Quantum bond vibrations in an acyclic C₁₃H₁₅ skeleton

In a Su–Schrieffer–Heeger model without Coulomb terms, 13 π electrons in all, each of spin ½, move on 13 carbon atoms, bonded along 1–2–3–4–5–6–7–8, 3–12–13, 6–10–11, 7–9. The one-electron matrix h has −t on each of the 12 bonds, and each t is the coordinate of its own untruncated oscillator, with the potential (t − 1)²/κ and the quantum ω. In units of an unstrained bond's hopping, κ = 0.6 and ω = 0.2. Enclose the ground energy E, counted from the free oscillators' zero-point energy.

Bounds are rounded outwards (lower ones down, upper ones up), and both terms of a bond's energy are rounded so as to lower it. The tables' gaps come from the printed numbers.

At t = 1, det(x + h) = x(x − 1)²(x + 1)²(x⁸ − 10x⁶ + 31x⁴ − 29x² + 2). The occupied Hückel levels are −2.164, −1.923, −1.243, −1.000, −1.000, −0.274, 0, the last singly, which before rounding give −15.206. A Lewis structure that doubles 1–2, 3–4, 5–6, 7–9, 10–11, 12–13, at t = 1.6, gives E ≤ −6·2.6 = −15.6.

At any geometry the electrons' energy is at least −tr|X|, with X = h − μ, and tr|X| ≤ tr(A + XA⁻¹X)/2 for every matrix A > 0. That is quadratic in the t's, so H lies above a set of softened harmonic oscillators. For μ = 0 and a diagonal A, each atom adds −A/2. A bond gains −ct², with c the mean of 1/A on its two atoms, and its ground energy is −c/(1 − κc) + (ω/2)(√(1 − κc) − 1).
A = 2, as in McClelland's bound, gives E ≥ −13·1 − 12(0.7143 + 0.0164) = −21.7684. Better, take A = 1.5 on the five atoms with one bond, 2 on the five atoms with two bonds and 2.4 on the three atoms with three bonds:
three bonds of type 1–2: c = 7/12, 1 − κc = 13/20, energy −0.8975 − 0.0194
two bonds of type 1–3: c = 13/24, 1 − κc = 27/40, energy −0.8025 − 0.0179
one bond of type 2–2: c = 1/2, 1 − κc = 7/10, energy −0.7143 − 0.0164
five bonds of type 2–3: c = 11/24, 1 − κc = 29/40, energy −0.6322 − 0.0149
one bond of type 3–3: c = 5/12, 1 − κc = 3/4, energy −0.5556 − 0.0134
So E ≥ −(5·1.5 + 5·2 + 3·2.4)/2 − 3·0.9169 − 2·0.8204 − 1·0.7307 − 5·0.6471 − 1·0.569 = −21.2767.

From above, relaxing the bonds to t = 1 + κp, with p the bond order, moves the levels to −2.90, −2.57, −1.79, −1.55, −1.46, −0.51, 0, at an elastic cost of 3.208. From the unrounded levels, that determinant gives E ≤ −18.360, and mixing in states with one phonon and one electron–hole pair gives E ≤ −18.422 (20 ms). The tables give upper minus lower bound relative to the upper bound's gain over Hückel, here 3.216. The choice A = |X|, with μ at the Fermi level, makes the inequality exact at one geometry, but here μ lies on the half-filled level, so |X| is singular. The first two rows are worked above, and the last bound is a separate certificate with a full matrix A.
A | E ≥ | gap
a number | −21.7684 | 104%
by number of bonds | −21.2767 | 89%
optimized (10 ms) | −18.906 | 15%

The optimized A leaves frequencies of 0.22, 0.61, 0.66, 0.67, 0.68, 0.72, 0.74, 0.81, 0.82, 0.84, 0.85, 0.86 times ω. Against the determinant it loses 0.546, 36% of that in the potential's minimum and 64% in zero-point energy, while the phonon admixture gains 0.062. Uncertified:
bonds | relaxed t | mean t in the lower bound
1–2, 12–13 | 1.55 | 1.54
2–3, 3–12 | 1.23 | 1.24
3–4 | 1.45 | 1.42
4–5 | 1.30 | 1.32
5–6 | 1.46 | 1.43
6–7 | 1.20 | 1.20
6–10 | 1.24 | 1.24
7–8, 7–9 | 1.40 | 1.39
10–11 | 1.55 | 1.53

one change | range of relaxed t | E ≥, optimized A | E ≤ | gap
ω = 0.03 | as above | −18.594 | −18.370 | 7.1%
ω = 0.3 | as above | −19.077 | −18.450 | 19%
ω = 0.5 | as above | −19.401 | −18.498 | 27%
ω = 1 | as above | −20.135 | −18.595 | 45%
κ = 0.1 | 1.04 to 1.09 | −15.867 | −15.738 | 24%
κ = 0.2 | 1.07 to 1.18 | −16.484 | −16.272 | 20%
κ = 0.3 | 1.11 to 1.27 | −17.093 | −16.807 | 18%
κ = 1.2 | 1.34 to 2.13 | −22.535 | −21.712 | 13%
κ = 1.5 | 1.39 to 2.43 | −24.364 | −23.386 | 12%